The order of the low levels of He₃⁴⁺ (line, R = 1.25 bohr)

Two electrons move in the continuum around fixed nuclei: He(1), He(2) and He(3) lie on a line in that order, with spacing R, where R = 1.25. In atomic units Ĥ = h₁ + h₂ + 1/r₁₂, with h = −∇²/2 − 2/r_He(1) − 2/r_He(2) − 2/r_He(3). Energies omit the nuclear repulsion, 2·4/1.25 + 4/2.5 = 8. The point group is D∞h, of whose rotations about the z axis only multiples of 45° are used to sort the states. Levels are numbered 1¹Σg⁺, 2¹Σg⁺, … in each sector. How much of their order can be proved?

Bounds are rounded outwards (lower ones down, upper ones up). Gaps come from the printed numbers.

The states of h below −0.82 are counted by the eigenvalues above 1 of its Birman–Schwinger kernel. Expanding that in 1950 Sturmians, with a bound on the rest, shows that eigenvalue number 32 is at most 0.965, so there are only 31: 6×σg + 5×σu + 4×πu + 2×πg + 2×δg + δu + φu. Gaussian orbitals |i⟩ approximate those, and 2×πu + 2×σg + πg + 2×σu + δg more allow for correlation. Bounds on their residuals prove h ≥ Σ eᵢ|i⟩⟨i| − 0.82(1 − P), where P projects on all 43. These are the main ones used below, with their radius about the centre of charge, their mean inverse distance from each kind of centre (which shows where they sit) and their e:

orbital | √⟨r²⟩ | ⟨1/r_He(1)⟩ | ⟨1/r_He(2)⟩ | e
1σg | 0.898 | 0.94 | 1.86 | −5.338
1σu | 1.36 | 1.30 | 0.86 | −4.321
2σg | 1.42 | 1.18 | 1.26 | −3.458
1πu | 1.53 | 0.63 | 0.83 | −2.687
3σg | 2.1 | 0.55 | 0.64 | −2.120
1πg | 2.1 | 0.59 | 0.57 | −1.930
2σu | 2.7 | 0.53 | 0.51 | −1.792
1δg | 2.4 | 0.43 | 0.50 | −1.592
4σg | 3.1 | 0.46 | 0.52 | −1.502

Without repulsion a configuration has its bare energy, the sum of its e. A state with an electron outside P is only known to lie above −5.338 − 0.82 = −6.158, a ceiling on every bound from these orbitals. Bazley's projection restores part of the repulsion: by Cauchy–Schwarz, 1/r₁₂ is at least the operator that is (Q r₁₂ Q)⁻¹ on a set Q of configurations and 0 elsewhere, so that replacement lowers every level. Here Q holds all 1849 products, and the true Ĥ in the same space gives upper bounds (27 s). Each gap is relative to the level's distance below the one-electron ion at −5.337.

level | leading configuration (uncertified) | its bare energy | lower | upper | gap
1¹Σg⁺ | (1σg)² 94% | −5.338 − 5.338 = −10.676 | −9.667 | −9.618 | 1.1%
1³Σu⁺ | 1σg 1σu 98% | −5.338 − 4.321 = −9.659 | −9.046 | −9.037 | 0.24%
1¹Σu⁺ | 1σg 1σu 96% | −5.338 − 4.321 = −9.659 | −8.713 | −8.669 | 1.3%
1³Σg⁺ | 1σg 2σg 99% | −5.338 − 3.458 = −8.796 | −8.115 | −8.100 | 0.54%
2¹Σg⁺ | (1σu)² 52% | −4.321 − 4.321 = −8.642 | −8.064 | −8.022 | 1.6%
3¹Σg⁺ | 1σg 2σg 52% | −5.338 − 3.458 = −8.796 | −7.596 | −7.504 | 4.2%
1³Πu | 1σg 1πu 98% | −5.338 − 2.687 = −8.025 | −7.394 | −7.383 | 0.54%
1¹Πu | 1σg 1πu 95% | −5.338 − 2.687 = −8.025 | −7.297 | −7.271 | 1.3%
2³Σu⁺ | 1σu 2σg 98% | −4.321 − 3.458 = −7.779 | −7.237 | −7.225 | 0.64%
2³Σg⁺ | 1σg 3σg 97% | −5.338 − 2.120 = −7.458 | −6.957 | −6.946 | 0.68%
4¹Σg⁺ | 1σg 3σg 93% | −5.338 − 2.120 = −7.458 | −6.925 | −6.903 | 1.4%
2¹Σu⁺ | 1σu 2σg 75% | −4.321 − 3.458 = −7.779 | −6.789 | −6.700 | 6.5%
1¹Πg | 1σg 1πg 87% | −5.338 − 1.930 = −7.268 | −6.770 | −6.756 | 0.99%
1³Πg | 1σg 1πg 94% | −5.338 − 1.930 = −7.268 | −6.764 | −6.751 | 0.92%
3³Σu⁺ | 1σg 2σu 96% | −5.338 − 1.792 = −7.130 | −6.709 | −6.700 | 0.66%
3¹Σu⁺ | 1σg 2σu 76% | −5.338 − 1.792 = −7.130 | −6.676 | −6.655 | 1.6%
1³Δg | 1σg 1δg 95% | −5.338 − 1.592 = −6.930 | −6.492 | −6.479 | 1.1%
1¹Δg | 1σg 1δg 95% | −5.338 − 1.592 = −6.930 | −6.489 | −6.475 | 1.2%
3³Σg⁺ | 1σg 4σg 94% | −5.338 − 1.502 = −6.840 | −6.461 | −6.448 | 1.2%
5¹Σg⁺ | 1σg 4σg 86% | −5.338 − 1.502 = −6.840 | −6.433 | −6.403 | 2.8%
2³Πg | 1σu 1πu 95% | −4.321 − 2.687 = −7.008 | −6.430 | −6.421 | 0.83%

The same calculation puts every other level at −6.395 or above, so exactly 8·1 + 3·2 + 6·3 + 4·6 = 56 states lie lower, counting each level's spin and spatial degeneracy. The proved order is 1¹Σg⁺ < 1³Σu⁺ < 1¹Σu⁺ < 1³Σg⁺ < 2¹Σg⁺ < 3¹Σg⁺ < 1³Πu < 1¹Πu < 2³Σu⁺ < 2³Σg⁺ < 4¹Σg⁺ < {2¹Σu⁺, 1¹Πg, 1³Πg, 3³Σu⁺} < 3¹Σu⁺ < {1³Δg, 1¹Δg} < 3³Σg⁺ < {5¹Σg⁺, 2³Πg}, with chains of overlapping enclosures in braces. Within braces, 1¹Πg and 1³Πg lie below 3³Σu⁺. Repulsion puts 4¹Σg⁺ below 2¹Σu⁺, although 1σg 3σg starts 0.321 above 1σu 2σg.

Separate Temple–Lehmann bounds with correlated Gaussians narrow 1¹Σg⁺ to [−9.6233693, −9.6233591], 1³Σu⁺ to [−9.03755409, −9.03754830], 1¹Σu⁺ to [−8.67328572, −8.67327680], 2¹Σg⁺ to [−8.02702, −8.02680], 3¹Σg⁺ to [−7.51555, −7.51513] and 4¹Σg⁺ to [−6.90909, −6.90837].

Where one configuration makes up at least half of both a triplet and a singlet of the same symmetry, the best of these enclosures test Hund's rule. The means are those of the pure configuration in each spin:

configuration | levels | ⟨r₁₂⟩ | ⟨1/r₁₂⟩ | singlet − triplet | lower level
1σg 1σu | 1³Σu⁺, 1¹Σu⁺ | 1.79, 1.20 | 0.644, 1.08 | [0.36426258, 0.36427729] | triplet
1σg 2σg | 1³Σg⁺, 3¹Σg⁺ | 1.59, 1.45 | 0.712, 1.11 | [0.58445, 0.59987] | triplet
1σg 1πu | 1³Πu, 1¹Πu | 1.74, 1.54 | 0.672, 0.836 | [0.086, 0.123] | triplet
1σu 2σg | 2³Σu⁺, 2¹Σu⁺ | 2.26, 1.21 | 0.552, 1.19 | [0.436, 0.537] | triplet
1σg 3σg | 2³Σg⁺, 4¹Σg⁺ | 2.15, 2.13 | 0.535, 0.604 | [0.03691, 0.04863] | triplet
1σg 1πg | 1³Πg, 1¹Πg | 2.12, 2.10 | 0.552, 0.593 | [−0.019, 0.008] | undecided
1σg 2σu | 3³Σu⁺, 3¹Σu⁺ | 2.63, 2.61 | 0.460, 0.527 | [0.024, 0.054] | triplet
1σg 1δg | 1³Δg, 1¹Δg | 2.42, 2.41 | 0.478, 0.491 | [−0.010, 0.017] | undecided
1σg 4σg | 3³Σg⁺, 5¹Σg⁺ | 2.99, 2.98 | 0.409, 0.463 | [0.015, 0.058] | triplet